Josephson-coupled rotors on a graph of six sites and six bonds

Each site has an angle θᵢ of period 2π, with Lᵢ = −i∂/∂θᵢ and θᵢⱼ = θᵢ − θⱼ. Enclose the lowest eigenvalue E₀ of
  (a) H = L₁² + L₂² + L₃² + L₄² + L₅² + 3L₆² − 40 cos θ₁₂ − 40 cos θ₁₃ − 30 cos θ₂₄ − 60 cos θ₃₅ − 40 cos θ₄₅ − 60 cos θ₄₆
  (b) H = L₁² + L₂² + L₃² + L₄² + L₅² + L₆² − 30 cos θ₁₂ − 16 cos θ₁₃ − 16 cos θ₂₄ − 30 cos θ₃₅ − 16 cos θ₄₅ − 20 cos θ₄₆
  (c) H = 3L₁² + L₂² + 3L₃² + 2L₄² + 2L₅² + 2L₆² − 60 cos θ₁₂ − 8 cos θ₁₃ − 60 cos θ₂₄ − 16 cos θ₃₅ − 8 cos θ₄₅ − 8 cos θ₄₆
  (d) H = 2L₁² + 2L₂² + 2L₃² + L₄² + 2L₅² + 3L₆² − 16 cos θ₁₂ − 16 cos θ₁₃ − 60 cos θ₂₄ − 16 cos θ₃₅ − 60 cos θ₄₅ − 8 cos θ₄₆

Bounds are rounded outwards (lower ones down, upper ones up). Percentages come from the rounded numbers as printed.

(a) For positive ψ, the least value of Hψ/ψ is a lower bound (Barta). Take ln ψ = (5/2) cos θ₁₂ + 2 cos θ₁₃ + (3/2) cos θ₂₄ + 3 cos θ₃₅ + (3/2) cos θ₄₅ + (5/2) cos θ₄₆. With aᵢⱼ for its coefficients and sᵢ = Σⱼ aᵢⱼ, Lᵢ²ψ/ψ = Σⱼ aᵢⱼ cos θᵢⱼ − (Σⱼ aᵢⱼ sin θᵢⱼ)², and by Cauchy–Schwarz the square is at most sᵢΣⱼ aᵢⱼ sin²θᵢⱼ. The sites have s = 9/2, 4, 5, 11/2, 9/2, 5/2. For H = Σ CᵢLᵢ² − Σ Jᵢⱼ cos θᵢⱼ, a bond with cosine c then contributes at least −aᵢⱼ(Cᵢsᵢ + Cⱼsⱼ)(1 − c²) − [Jᵢⱼ − aᵢⱼ(Cᵢ + Cⱼ)]c:
  1–2: −(85/4)(1 − c²) − 35c ≥ −2425/68, at c = 14/17
  1–3: −19(1 − c²) − 36c ≥ −685/19, at c = 18/19
  2–4: −(57/4)(1 − c²) − 27c ≥ −2055/76, at c = 18/19
  3–5: −(57/2)(1 − c²) − 54c ≥ −2055/38, at c = 18/19
  4–5: −15(1 − c²) − 37c ≥ −37, at c = 1
  4–6: −(65/2)(1 − c²) − 50c ≥ −1345/26, at c = 10/13
Adding the minima, E₀ ≥ −241.5636.

For an upper bound, take cos¹⁶(θ₁₂/2) cos¹⁶(θ₁₃/2) cos¹⁸(θ₃₅/2) cos¹⁶(θ₄₅/2) cos¹⁰(θ₄₆/2). These bonds form a tree, so their angles are independent. A power n has ⟨cos θ⟩ = n/(n + 1), and adds n²/(8n − 4) to ⟨L²⟩ at each end. A bond outside the tree has the product of these means along its path, as the sines average to 0. So ⟨H⟩ = 2·(64/31) + 2·(64/31) + 2·(81/35) + 2·(64/31) + 4·(25/19) − 40·(16/17) − 40·(16/17) − 30·(16/17)·(16/17)·(18/19)·(16/17) − 60·(18/19) − 40·(16/17) − 60·(10/11) ≤ −225.7447.

Hence −241.5636 ≤ E₀ ≤ −225.7447, a gap of 36% of the trial energy's height above the classical minimum (270 − 225.7447 = 44.2553).

(b) Take ln ψ = 2 cos θ₁₂ + cos θ₁₃ + cos θ₂₄ + 2 cos θ₃₅ + cos θ₄₅ + (3/2) cos θ₄₆. The sites have s = 3, 3, 3, 7/2, 3, 3/2. The bonds give
  1–2, 3–5: −12(1 − c²) − 26c ≥ −26, at c = 1
  1–3: −6(1 − c²) − 14c ≥ −14, at c = 1
  2–4, 4–5: −(13/2)(1 − c²) − 14c ≥ −14, at c = 1
  4–6: −(15/2)(1 − c²) − 17c ≥ −17, at c = 1
Adding the minima, E₀ ≥ −111.

For an upper bound, take cos¹²(θ₁₂/2) cos¹⁰(θ₁₃/2) cos¹⁰(θ₂₄/2) cos¹²(θ₃₅/2) cos⁸(θ₄₆/2). So ⟨H⟩ = 2·(36/23) + 2·(25/19) + 2·(25/19) + 2·(36/23) + 2·(16/15) − 30·(12/13) − 16·(10/11) − 16·(10/11) − 30·(12/13) − 16·(10/11)·(12/13)·(10/11)·(12/13) − 20·(8/9) ≤ −99.8629.

Hence −111 ≤ E₀ ≤ −99.8629, a gap of 40% of the trial energy's height above the classical minimum (128 − 99.8629 = 28.1371).

(c) Take ln ψ = 2 cos θ₁₂ + (1/2) cos θ₁₃ + (5/2) cos θ₂₄ + cos θ₃₅ + (1/2) cos θ₄₅ + (1/2) cos θ₄₆. The sites have s = 5/2, 9/2, 3/2, 7/2, 3/2, 1/2. The bonds give
  1–2: −24(1 − c²) − 52c ≥ −52, at c = 1
  1–3: −6(1 − c²) − 5c ≥ −169/24, at c = 5/12
  2–4: −(115/4)(1 − c²) − (105/2)c ≥ −2425/46, at c = 21/23
  3–5: −(15/2)(1 − c²) − 11c ≥ −173/15, at c = 11/15
  4–5: −5(1 − c²) − 6c ≥ −34/5, at c = 3/5
  4–6: −4(1 − c²) − 6c ≥ −25/4, at c = 3/4
Adding the minima, E₀ ≥ −136.3424.

For an upper bound, take cos¹⁰(θ₁₂/2) cos⁴(θ₁₃/2) cos¹²(θ₂₄/2) cos⁴(θ₃₅/2) cos⁴(θ₄₆/2). So ⟨H⟩ = 4·(25/19) + 6·(4/7) + 3·(36/23) + 5·(4/7) + 4·(4/7) − 60·(10/11) − 8·(4/5) − 60·(12/13) − 16·(4/5) − 8·(12/13)·(10/11)·(4/5)·(4/5) − 8·(4/5) ≤ −121.2963.

Hence −136.3424 ≤ E₀ ≤ −121.2963, a gap of 39% of the trial energy's height above the classical minimum (160 − 121.2963 = 38.7037).

(d) Take ln ψ = (1/2) cos θ₁₂ + cos θ₁₃ + (5/2) cos θ₂₄ + (1/2) cos θ₃₅ + (5/2) cos θ₄₅ + (1/2) cos θ₄₆. The sites have s = 3/2, 3, 3/2, 11/2, 3, 1/2. The bonds give
  1–2, 3–5: −(9/2)(1 − c²) − 14c ≥ −14, at c = 1
  1–3: −6(1 − c²) − 12c ≥ −12, at c = 1
  2–4, 4–5: −(115/4)(1 − c²) − (105/2)c ≥ −2425/46, at c = 21/23
  4–6: −(7/2)(1 − c²) − 6c ≥ −85/14, at c = 6/7
Adding the minima, E₀ ≥ −151.5063.

For an upper bound, take cos⁶(θ₁₂/2) cos⁶(θ₁₃/2) cos¹²(θ₂₄/2) cos¹²(θ₄₅/2) cos⁴(θ₄₆/2). So ⟨H⟩ = 4·(9/11) + 4·(9/11) + 3·(36/23) + 3·(36/23) + 4·(4/7) − 16·(6/7) − 16·(6/7) − 60·(12/13) − 16·(6/7)·(6/7)·(12/13)·(12/13) − 60·(12/13) − 8·(4/5) ≤ −136.3915.

Hence −151.5063 ≤ E₀ ≤ −136.3915, a gap of 38% of the trial energy's height above the classical minimum (176 − 136.3915 = 39.6085).